Delsarte–Yudin bounds for 76 pure states on ℂP² with the Yukawa repulsion exp(−8r)/r

N = 76 pure states of a system with 3 levels act as classical particles. Unit vectors x and y have the distance r = √(1 − |⟨x,y⟩|²). The energy E sums exp(−8r)/r over all 2850 pairs, and E₀ is its minimum.

Bounds are rounded outwards (lower ones down, upper ones up). Gaps come from the printed bounds, and shares of the gap are rounded so that they add up.

Write exp(−8r)/r as f(t), with t = |⟨x,y⟩|². The zonal polynomials of ℂP² are P₁ = (3t − 1)/2, P₂ = (10t² − 8t + 1)/3, P₃ = (35t³ − 45t² + 15t − 1)/4, P₄ = (126t⁴ − 224t³ + 126t² − 24t + 1)/5, P₅ = (462t⁵ − 1050t⁴ + 840t³ − 280t² + 35t − 1)/6, P₆ = (1716t⁶ − 4752t⁵ + 4950t⁴ − 2400t³ + 540t² − 48t + 1)/7, … By the addition theorem, each structure factor S_k = 1 + (1/38) Σ_pairs P_k(t) is a sum of squares. For h = Σ c_k P_k,
E = 2888 c₀ − 38 h(1) + Σ_pairs (f − h) + 38 Σ_(k≥1) c_k S_k,
so E₀ ≥ 2888 c₀ − 38 h(1) if h ≤ f and c₁, c₂, … ≥ 0.

Where should h touch f? The uniform moments are ⟨t^j⟩ = 1/3, 1/6, 1/10, 1/15, 1/21, 1/28, … If S₁ to S_m vanished, a particle's 75 partners would have Σ t^j = 76⟨t^j⟩ − 1 = 73/3, 35/3, 33/5, 61/15, 55/21, 12/7, … up to j = m. Rule m, the Gauss or Radau quadrature for these sums, puts w partners at each root t of a polynomial. As f's derivatives are nonnegative, its Hermite interpolant there is an h ≤ f. Each has c_k ≥ 0, and proves E₀ ≥ 38 Σ w f. The last column is the rule's own 1 + Σ w P_(m+1)(t), which no real configuration can make negative. All entries are calculated from the unrounded t and w.
m | polynomial | t (w) | f(t) | lower bound | S_(m+1)
1 | 225t − 73 | 0.324 (75) | 0.001696 | 4.8 | −13
2 | t(73t − 35) | 0 (24.25), 0.479 (50.75) | 0.0003355, 0.004316 | 8.63 | −8.8
3 | 335t² − 250t + 29 | 0.144 (45.46), 0.603 (29.54) | 0.0006585, 0.01024 | 12.63 | −3.8
4 | t(145t² − 130t + 23) | 0 (11.01), 0.243 (42.56), 0.654 (21.42) | 0.0003355, 0.001088, 0.01538 | 14.416 | −1.5
5 | 175t³ − 180t² + 45t − 2 | 0.057 (21.13), 0.302 (35.19), 0.670 (18.68) | 0.0004344, 0.001494, 0.01764 | 14.873 | 2.3
At m = 6, the rule has a root outside (0, 1). Rule 5 has S₇ = 3.5, S₈ = −1.9, S₉ = 0.98, S₁₀ = 1.7, S₁₁ = 0.78.

For an explicit h of degree 5, round the nodes to 0.05, 0.05, 0.3, 0.3, 0.65, 0.65 (doubled where h is tangent). Calculated unrounded and shown to 6 decimals, f's divided differences are
order 0: 0.000421, 0.000421, 0.001481, 0.001481, 0.014877, 0.014877
order 1: 0.001951, 0.004239, 0.008139, 0.038273, 0.121838
order 2: 0.009149, 0.015602, 0.086098, 0.238756
order 3: 0.025811, 0.117493, 0.436168
order 4: 0.152804, 0.531126
order 5: 0.630536
h = 0.000421 + 0.001951(t − 0.05) + 0.009149(t − 0.05)² + 0.025811(t − 0.05)²(t − 0.3) + 0.152804(t − 0.05)²(t − 0.3)² + 0.630536(t − 0.05)²(t − 0.3)²(t − 0.65)
= 0.00027 + 0.004716t − 0.046995t² + 0.301898t³ − 0.69842t⁴ + 0.630536t⁵
= 0.007663 + 0.036115 P₁ + 0.058149 P₂ + 0.052738 P₃ + 0.029151 P₄ + 0.008189 P₅.
Here f − h = (t − 0.05)²(t − 0.3)²(t − 0.65)² f⁽⁶⁾(ξ)/720 ≥ 0, h(1) = 0.19201 and E₀ ≥ 14.83.

Rule 5 violates S₈ ≥ 0. Linear programs go further, with h ≤ f proved in interval arithmetic.
degree | k > 5 held at S_k ≈ 0 | nearest shells t (w) with w ≥ 0.01, uncertified | lower bound | next S_k ≤ −0.002 (k ≤ 20) | seconds
8 | 8 | 0.097 (20.01), 0.318 (31.74), 0.673 (18.29) | 14.912 | S₉ = −0.93 | 0.06
9 | 8, 9 | 0.161 (18.16), 0.338 (26.48), 0.674 (17.98) | 14.936 | – | 0.06

The best of 1000 numerical descents has, numerically, 43 kinds of site, with t from 0 to 0.766. Its verified energy gives 14.936 ≤ E₀ ≤ 15.172. Relative to the upper bound, the gap is 68% at degree 1, 43% at 2, 17% at 3, 5.0% at 4, 2.0% at 5, 1.7% at 8 and 1.6% at 9.

Of the remaining gap of 0.236, Σ (f − h) supplies 62.8% (all shares are uncertified, and from unrounded values). Here the trial's pairs are assigned to the relaxed optimum's nearest shell in t:
r | partners, relaxed | partners, trial | share of gap
0.571 | 18.0 | 19.11 | 53.2%
0.814 | 26.5 | 23.39 | 8.1%
0.916 | 18.2 | 20.58 | 0.7%
0.986 | 12.4 | 11.92 | 0.8%
The S_k supply 37.2%. Forbidding P_k at degree 9 adds the last column to the relative gap. A 0 means zero within the solvers' tolerance.
k | c_k | relaxed S_k | trial S_k | share of gap | loss
1 | 0.0381 | 0 | 3.1×10⁻⁶ | under 0.1% | 88%
2 | 0.0627 | 0 | 0.00045 | 0.5% | 61%
3 | 0.0588 | 0 | 0.0026 | 2.5% | 37%
4 | 0.0342 | 0 | 0.0063 | 3.5% | 13%
5 | 0.0104 | 0 | 0.037 | 6.2% | 2.8%
6 | 0 | 2.7 | 3.2 | 0% | 0
7 | 0 | 2.1 | 0.83 | 0% | 0
8 | 0.00147 | 0 | 0.74 | 17.5% | 0.42%
9 | 0.000896 | 0 | 0.49 | 7.0% | 0.16%

No slack term can exceed the gap, so a ground state has every r ≥ 0.28 (by interval bounds on the last f − h; the trial's least is 0.484) and S₁ ≤ 0.236/(38c₁) ≤ 0.17.